Ground-state bootstrap of a soft mode with two components

On the whole of ℝ², with ħ = 1, H = ½(p_x² + p_y²) + V and
  V = −0.5(x² + y²) + 0.1(x² + y²)² + x²y².
Bound the ground energy E₀ on both sides.

Bounds, including derived ones, are rounded outwards (lower ones down, upper ones up). Widths and growth factors come from the printed numbers, and keep two significant digits.

Expanded, V = 0.1x⁴ + 1.2x²y² + 0.1y⁴ − 0.5x² − 0.5y². The ground state is invariant under y → −y, x → −x and (x, y) → (y, x). The partial derivatives of V are
  V_x = 0.4x³ + 2.4xy² − x
  V_y = 2.4x²y + 0.4y³ − y
Stationarity, ⟨[H, O]⟩ = 0, gives
  O = xp_x: ⟨p_x²⟩ = 0.4⟨x⁴⟩ + 2.4⟨x²y²⟩ − ⟨x²⟩
So E₀ = ⟨ε⟩, with ε = 0.3x⁴ + 3.6x²y² + 0.3y⁴ − x² − y².

Every state has ⟨O†O⟩ ≥ 0, and the ground state also has ⟨O†[H, O]⟩ ≥ 0, as O cannot lower its energy. For O = ∂_x + W, with a polynomial W, these are ⟨P⟩ ≥ 0 and ⟨N⟩ ≥ 0, where
  P = xV_x + W² − W_x, N = ½V_xx − 2WV_x + 0.5|∇W|², and likewise in the other variables.

From below:
  O = ∂_x + 0.4x: P₁ = 0.4x⁴ + 2.4x²y² − 0.84x² − 0.4
  O = ∂_y + 0.4y: P₂ = 2.4x²y² + 0.4y⁴ − 0.84y² − 0.4
  ε − 0.5P₁ − 0.5P₂ = 0.1x⁴ + 1.2x²y² + 0.1y⁴ − 0.58x² − 0.58y² + 0.4
This equals −0.47 + 1.002x²y² + vᵀGv, where the positive pivots of G's Gaussian elimination show that it is a sum of squares:
  v = (y², x², 1), G = [0.1, 0.099, −0.29; 0.099, 0.1, −0.29; −0.29, −0.29, 0.87], pivots ≈ 0.10, 0.0020, 0.025
Hence E₀ ≥ −0.47.

From above:
  O = ∂_x + 2.5x: N₃ = −2x⁴ − 12x²y² + 5.6x² + 1.2y² + 2.625
  O = ∂_y + 2.5y: N₄ = −12x²y² − 2y⁴ + 1.2x² + 5.6y² + 2.625
  −ε − 0.153N₃ − 0.153N₄ = 0.006x⁴ + 0.072x²y² + 0.006y⁴ − 0.0404x² − 0.0404y² − 0.80325
This equals −0.9 + 0.061x²y² + vᵀGv:
  v = (y², x², 1), G = [0.006, 0.0055, −0.0202; 0.0055, 0.006, −0.0202; −0.0202, −0.0202, 0.09675], pivots ≈ 0.0060, 9.6×10⁻⁴, 0.026
Hence E₀ ≤ 0.9.

From below:
  O = ∂_x + 0.2x + 0.1x³ + 0.7xy²: P₅ = 0.01x⁶ + 0.14x⁴y² + 0.49x²y⁴ + 0.44x⁴ + 2.68x²y² − 1.26x² − 0.7y² − 0.2
  O = ∂_x + 0.2x + 0.1x³ + 0.7xy²: N₆ = −0.08x⁶ − 1.04x⁴y² − 3.36x²y⁴ + 0.085x⁴ + 1.63x²y² + 0.245y⁴ + 1.06x² + 1.34y² − 0.48
  O = ∂_y + 0.2y + 0.7x²y + 0.1y³: P₇ = 0.49x⁴y² + 0.14x²y⁴ + 0.01y⁶ + 2.68x²y² + 0.44y⁴ − 0.7x² − 1.26y² − 0.2
  O = ∂_y + 0.2y + 0.7x²y + 0.1y³: N₈ = −3.36x⁴y² − 1.04x²y⁴ − 0.08y⁶ + 0.245x⁴ + 1.63x²y² + 0.085y⁴ + 1.34x² + 1.06y² − 0.48
  ε − 0.617P₅ − 0.0884N₆ − 0.617P₇ − 0.0884N₈ = 0.000902x⁶ + 0.00025x⁴y² + 0.00025x²y⁴ + 0.000902y⁶ − 0.000652x⁴ + 0.004696x²y² − 0.000652y⁴ − 0.00284x² − 0.00284y² + 0.331664
This equals 0.327 + Σ vᵀGv:
  v = (y², x², 1), G = [0.002548, 0.002428, −0.00287; 0.002428, 0.002348, −0.00282; −0.00287, −0.00282, 0.004664], pivots ≈ 0.0025, 3.4×10⁻⁵, 0.0012
  v = (xy², x³, x), G = [0.00025, 0.000125, −0.00008; 0.000125, 0.000902, −0.0015; −0.00008, −0.0015, 0.0028], pivots ≈ 2.5×10⁻⁴, 8.4×10⁻⁴, 2.4×10⁻⁴
  v = (y³, y), G = [0.000902, −0.0016; −0.0016, 0.0029], pivots ≈ 9.0×10⁻⁴, 6.2×10⁻⁵
Hence E₀ ≥ 0.327.

Give weight 1 to x and y and weight 2 to each momentum. Both conditions, for all O up to a total weight, and stationarity, for products of two such O, form a semidefinite program in the moments. Its least and greatest ⟨H⟩ bound E₀, and its duals are checked exactly. The width between the bounds is relative to the zero-point energy, E₀ − min V ≈ 0.989.

constraints | free moments | lower | upper | width | seconds
⟨V⟩ with position moments only | 3 | −0.6251 | none | — | 0.02
weight 2, without ⟨O†[H, O]⟩ ≥ 0 | 3 | −0.438 | none | — | 0.02
weight 2 (8 operators) | 3 | −0.438 | 0.869 | 1.3 | 0.05
weight 3 (16 operators) | 6 | 0.342 | 0.591 | 0.25 | 0.1
weight 4 (30 operators) | 10 | 0.36350 | 0.386 | 0.023 | 0.1
weight 5 (50 operators) | 15 | 0.364083 | 0.36430 | 2.2×10⁻⁴ | 0.2
weight 6 (80 operators) | 21 | 0.36409450 | 0.3640967 | 2.2×10⁻⁶ | 0.6
weight 7 (120 operators) | 29 | 0.364094654 | 0.364094678 | 2.4×10⁻⁸ | 1

Trial states give E₀ ≤ 0.441 (Hartree product) and E₀ ≤ 0.364094657 (44 oscillator states a variable). The bootstrap's upper bound passes the first at weight 4.

With constraints left out at weight 5, each bound's distance from the opposite end of the best interval, [0.364094654, 0.364094657], grows by the factor in brackets:

restriction | lower | upper
momenta appear in no product | 0.335 (×2500) | 0.778 (×2000)
no product of two momenta | 0.36366 (×37) | 0.377 (×63)
no O above weight 2 mixes variables | 0.319 (×3900) | 0.650 (×1400)
⟨O†O⟩ only without momenta | 0.3595 (×390) | 0.380 (×77)
⟨O†[H, O]⟩ ≥ 0 only to weight 4, stationarity kept | 0.36350 (×51) | 0.386 (×110)

The same constraints bound other means. The further columns are uncertified.

mean of | certified at weight 5 | a loose optimum at weight 2, without ⟨O†[H, O]⟩ ≥ 0 | Hartree product state
x² | [0.63734, 0.63757] | 1.41 | 0.54
x²y² | [0.25934, 0.25946] | 0 within 10⁻⁴ | 0.29
x⁴ | [1.17499, 1.17591] | 3.96 | 0.80
p_x² | [0.45519, 0.45535] | 0.18 | 0.47

The covariance of x² and y² is in [−0.14716, −0.14674], so they are anticorrelated. The variance of x is at least 0.637, so the dipole sum rule makes its polarizability at least 4 × 0.637² ≥ 1.623. The harmonic approximation min V + ½Σω, with min V ≈ −0.625 and ω ≈ 1.414, 2.236, gives 1.2, which is provably too high.